Bounds on the spin states of ions of spin 1 and 3/2 joined by a ligand at 80°

The cluster has seven orbitals and nine electrons, with model parameters in eV:
- ion A: orbitals d₁ and d₂ at ε = −2.8; U = 4, J = 0.6
- ligand L: orbitals x and y at ε = −8; U = 4, J = 0.8
- ion B: orbitals d₁, d₂ and d₃ at ε = −5.6; U = 4, J = 0.6
Each atom has Σ εᵢnᵢ + U Σ nᵢ↑nᵢ↓, plus Kanamori's (U − 5J/2)nᵢnⱼ − 2J Sᵢ·Sⱼ + J(c†ᵢ↑c†ᵢ↓cⱼ↓cⱼ↑ + h.c.) for each pair of its orbitals. The hopping −t Σσ (c†ᵢσ cⱼσ + h.c.) has t = 0.51 for A(d₁)–L(x); t = −0.51 for B(d₁)–L(x); t = 0.61 for A(d₁)–L(y) and B(d₁)–L(y); t = −0.1 for A(d₁)–B(d₁).

E(S) is this finite model's lowest energy with total spin S, measured from −29.6 eV, the rounded minimum without hopping. Which spin is lowest, and how much of the Hilbert space does a proof need?

Bounds are rounded outwards (lower ones down, upper ones up, after a tiny safety margin that can shift even round values). Unless stated otherwise, differences and percentages come from the printed numbers.

Write n(s) for an atom with n electrons and spin s. The atomic multiplets used below are
- A: 1(1/2) at −2.8; 2(1) at −3.4; 2(0) at −2.2; 3(1/2) at 0.6
- L: 2(1) at −14.4; 2(0) at −12.8 and −11.2; 3(1/2) at −16; 4(0) at −16
- B: 2(1) at −9; 3(3/2) at −10.2; 3(1/2) at −8.4; 4(1) at −6.2; 4(0) at −5

Sort the states of spin S into classes by the multiplet on each atom. If a state's parts have lengths xₖ, then ⟨H⟩ ≥ Σ fₖxₖ² − 2Σ τₖₗxₖxₗ, where fₖ is class k's atomic energy and τₖₗ, for l < k, is the norm of the hopping between two classes. So this comparison matrix's lowest eigenvalue bounds E(S) from below. H also conserves the parity of the electron count in each of {A(d₁), L(x), L(y), B(d₁)}, A(d₂), B(d₂) and B(d₃), so each parity sector can have its own matrix, and E(S) is at least the least of their bounds. Numerically a lowest state lies in (even, odd, odd, odd) for S = 1/2, 3/2 and 5/2. There the matrix has 19 classes for S = 1/2, 14 classes for S = 3/2 and four classes for S = 5/2, of which the table lists the main ones.

class | A L B | f | τ to earlier rows, S = 1/2 | τ to earlier rows, S = 3/2 | τ to earlier rows, S = 5/2 | x² at the bound, S = 1/2 | true weight
1 | 2(1) 4(0) 3(3/2) | 0 | – | – | – | 0.888 | 0.929
2 | 2(0) 4(0) 3(3/2) | 1.2 | no such state | – | no such state | – | –
3 | 2(1) 4(0) 3(1/2) | 1.8 | – | – | no such state | 0.011 | <10⁻⁵
4 | 2(0) 4(0) 3(1/2) | 3 | – | no such state | no such state | 0.0003 | <10⁻⁵
5 | 2(1) 3(1/2) 4(1) | 4 | 0.795 to 1, 0.795 to 3 | 0.795 to 1, 0.795 to 3 | 0.795 to 1 | 0.050 | 0.034
6 | 3(1/2) 3(1/2) 3(3/2) | 4 | 0.795 to 1, 0.0577 to 5 | 0.795 to 1, 0.795 to 2, 0.100 to 5 | 0.795 to 1, 0.100 to 5 | 0.039 | 0.034
7 | 1(1/2) 4(0) 4(1) | 4.6 | 0.115 to 1, 0.0408 to 3, 0.0707 to 4, 0.974 to 5 | 0.0913 to 1, 0.0707 to 2, 0.0817 to 3, 0.974 to 5 | no such state | 0.005 | 0.001
8 | 2(0) 3(1/2) 4(1) | 5.2 | 0.795 to 4, 0.0817 to 6, 0.562 to 7 | 0.795 to 2, 0.0817 to 6, 0.562 to 7 | no such state | 0.0004 | 0.00004
9 | 2(1) 3(1/2) 4(0) | 5.2 | 0.795 to 3 | 0.795 to 3 | no such state | 0.0003 | <10⁻⁵
10 | 3(1/2) 4(0) 2(1) | 5.2 | 0.115 to 1, 0.0408 to 3, 0.0707 to 4, 0.918 to 6 | 0.0913 to 1, 0.0707 to 2, 0.0817 to 3, 0.918 to 6 | no such state | 0.003 | 0.0008
11 | 3(1/2) 3(1/2) 3(1/2) | 5.8 | 0.795 to 3, 0.795 to 4, 0.100 to 5, 0.0577 to 8, 0.100 to 9, 0.649 to 10 | 0.795 to 3, 0.0817 to 5, 0.0577 to 8, 0.100 to 9, 0.649 to 10 | no such state | 0.001 | 0.00004
12 | 3(1/2) 2(1) 4(1) | 9.6 | 0.795 to 5, 0.459 to 6, 0.689 to 8, 0.795 to 11 | 0.795 to 5, 0.795 to 6, 0.689 to 8, 0.649 to 11 | 0.795 to 5, 0.795 to 6 | 0.001 | 0.0003
13 | 3(1/2) 2(0) 4(1) | 11.2 | 0.689 to 5, 0.649 to 6, 0.398 to 8, 0.459 to 11 | 0.689 to 5, 0.649 to 6, 0.398 to 8, 0.459 to 11 | no such state | 0.0007 | 0.0004
14 | 3(1/2) 2(0) 4(1) | 12.8 | 0.689 to 5, 0.649 to 6, 0.398 to 8, 0.459 to 11 | 0.689 to 5, 0.649 to 6, 0.398 to 8, 0.459 to 11 | no such state | 0.0005 | 0.00002
the rest | … | … | … | … | … | 0.0001 | <0.0001

With their entries unrounded, the whole matrices' lowest eigenvalues are at least −0.3701, −0.3972 and −0.3098. Next, keep all states below a cut in f. Alone they give an upper bound. Keeping their coupling to the rest, whose own block is replaced by floors from its comparison matrix, gives a lower bound. For S = 1/2 the cuts keep 1, 6, 133, 227 and 402 of 490 states. The last row is a verified diagonalization, and the others took 3.8 s in all.

method | E(1/2) | E(3/2) | E(5/2)
classes by charge alone | ≥ −0.6837 | ≥ −0.6828 | ≥ −0.3137
classes by multiplet | ≥ −0.4011 | ≥ −0.4477 | ≥ −0.3137
classes by multiplet and parity | ≥ −0.3701 | ≥ −0.3972 | ≥ −0.3098
cut at 1 eV | [−0.371, 0.001] | [−0.398, 0.001] | [−0.310, 0.001]
cut at 3 eV | [−0.371, 0.001] | [−0.398, 0.001] | [−0.310, 0.001]
cut at 6 eV | [−0.3113, −0.3033] | [−0.3077, −0.2996] | [−0.3017, −0.2934]
cut at 10 eV | [−0.3113, −0.3060] | [−0.3077, −0.3044] | [−0.3017, −0.3016]
cut at 16 eV | [−0.3113, −0.3112] | [−0.3077, −0.3076] | [−0.3017, −0.3016]
all states | [−0.31126, −0.31125] | [−0.30767, −0.30766] | [−0.30161, −0.30160]

For S = 1/2 the multiplet bound in the sector shown misses the last row's upper end by 0.05885 eV, or 19% of |E(1/2)|, which measures the gain from hopping. Making the true state's couplings between classes all negative accounts for <0.1% of the unrounded slack; that part is interference around loops of classes. The ground state is a doublet, and the quartet is 3.58 to 3.60 meV higher. Given its upper bound, the rows down to the cut at 6 eV already exclude the other spins shown. Comparing the bounds by multiplet and parity with each other would wrongly favour S = 3/2. Successive intervals from S = 1/2 are in the ratio 1 : 1.69, where a Heisenberg coupling gives 1 : 5/3 and pure double exchange gives equal ones.

With every hopping scaled, the bound by multiplet and parity and a numerical eigenvector give these brackets.

factor | E(1/2) | E(3/2) | E(5/2) | width/|E(1/2)|
0.25 | [−0.02054, −0.02009] | [−0.02051, −0.01993] | [−0.01983, −0.01967] | 2.2%
0.5 | [−0.0847, −0.0799] | [−0.0860, −0.0791] | [−0.0791, −0.0779] | 6.0%
1.5 | [−0.943, −0.671] | [−1.042, −0.662] | [−0.671, −0.647] | 41%
2 | [−1.886, −1.136] | [−2.006, −1.118] | [−1.134, −1.087] | 66%